Bazley's bounds for two electrons on a sphere around a magnetic monopole

Two electrons on a sphere that is pierced evenly by four flux quanta have H = ½(π₁² + π₂²) + V, with V = 3/r along the chord r, for unit radius. For a radius of 3 bohr the energy is E/9 hartree. The π are kinetic momenta, every Landau level is kept, and there is no Zeeman term. E is the lowest level with total angular momentum 0, whose states are spatially symmetric.

Bounds are rounded outwards (lower ones down, upper ones up). Gaps come from the printed numbers.

Write the state as f(r) times the free state in the lowest Landau level. On f, H = 2 + K + V, and means ⟨…⟩ have the weight r⁹ on [0, 2]. Here Krᵏ = ¼k(k + 10) rᵏ − k(k + 8) rᵏ⁻², so Kr² = −20 + 6r² and Kr⁴ = −48r² + 14r⁴. ⟨Krᵏ⟩ = 0 and ⟨r⟩ = 20/11 give ⟨r⁻¹⟩ = 5/9, ⟨r²⟩ = 10/3, ⟨r³⟩ = 80/13, ⟨r⁴⟩ = 80/7, ⟨r⁵⟩ = 64/3, ⟨r⁶⟩ = 40, ⟨r⁷⟩ = 1280/17, ⟨r⁸⟩ = 1280/9 and ⟨r⁹⟩ = 5120/19.

K has eigenfunctions f₀ = 1, f₁ = 1 − (3/10)r² and f₂ = 1 − (7/10)r² + (7/60)r⁴, at 0, 6 and 14, and ⟨f₁²⟩ = ⟨1 − (3/5)r² + (9/100)r⁴⟩ = 1 − 2 + 36/35 = 1/35 and ⟨f₂²⟩ = ⟨1 − (7/5)r² + (217/300)r⁴ − (49/300)r⁶ + (49/3600)r⁸⟩ = 1 − 14/3 + 124/15 − 98/15 + 784/405 = 1/405. If P projects on the first n, Schwarz's inequality gives Bazley's V ≥ P(PV⁻¹P)⁻¹P. K plus this smaller operator is an n × n matrix with all other levels untouched, so its levels are lower bounds. V⁻¹ = r/3 needs
⟨f₀|r|f₀⟩ = ⟨r⟩ = 20/11
⟨f₀|r|f₁⟩ = ⟨r − (3/10)r³⟩ = 20/11 − 24/13 = −4/143
⟨f₁|r|f₁⟩ = ⟨r − (3/5)r³ + (9/100)r⁵⟩ = 20/11 − 48/13 + 48/25 = 164/3575
⟨f₀|r|f₂⟩ = ⟨r − (7/10)r³ + (7/60)r⁵⟩ = 20/11 − 56/13 + 112/45 = −4/6435
⟨f₁|r|f₂⟩ = ⟨r − r³ + (49/150)r⁵ − (7/200)r⁷⟩ = 20/11 − 80/13 + 1568/225 − 224/85 = −1132/546975
⟨f₂|r|f₂⟩ = ⟨r − (7/5)r³ + (217/300)r⁵ − (49/300)r⁷ + (49/3600)r⁹⟩ = 20/11 − 112/13 + 3472/225 − 3136/255 + 3136/855 = 12836/3464175.
Normalized, V⁻¹ ≈ [[0.6061, −0.05516, −0.004170], [−0.05516, 0.5352, −0.08213], [−0.004170, −0.08213, 0.5002]], which is inverted before rounding.
n = 1 gives the level 3/(20/11) ≈ 1.650 < 6, so E − 2 ≥ 1.650.
For n = 2, inverting and adding K gives [[1.6656, 0.1717], [0.1717, 7.8862]], with lowest eigenvalue 4.7759 − √(3.1103² + 0.1717²) ≈ 1.661 < 14, so E − 2 ≥ 1.660.
For n = 3, inverting and adding K gives [[1.6665, 0.1784, 0.0432], [0.1784, 7.9359, 0.3193], [0.0432, 0.3193, 16.0519]], with lowest eigenvalue 1.661 < 24, so E − 2 ≥ 1.661.

From above, ⟨1/r − (3/10)r⟩ = 5/9 − 6/11 = 1/99 and ⟨1/r − (3/5)r + (9/100)r³⟩ = 5/9 − 12/11 + 36/65 = 119/6435 give the Ritz matrix [[1.667, 0.179], [0.179, 7.942]], with lowest eigenvalue 4.8045 − √(3.1375² + 0.179²) ≈ 1.662. Here are the bounds on E − 2, with gaps relative to V's shift of this level, about 1.66.
n | lower | upper | gap
1 | 1.650 | 1.667 | 1.0%
2 | 1.66089 | 1.66155 | 0.040%
4 | 1.661434 | 1.661448 | 0.00084%
8 | 1.66144636 | 1.66144650 | 8.4×10⁻⁶%
16 | 1.66144648742 | 1.66144648805 | 3.8×10⁻⁸%
Even functions miss the cusp f′(0)/f(0) = 1/3. Altogether 3.66144648742 ≤ E ≤ 3.66144648805.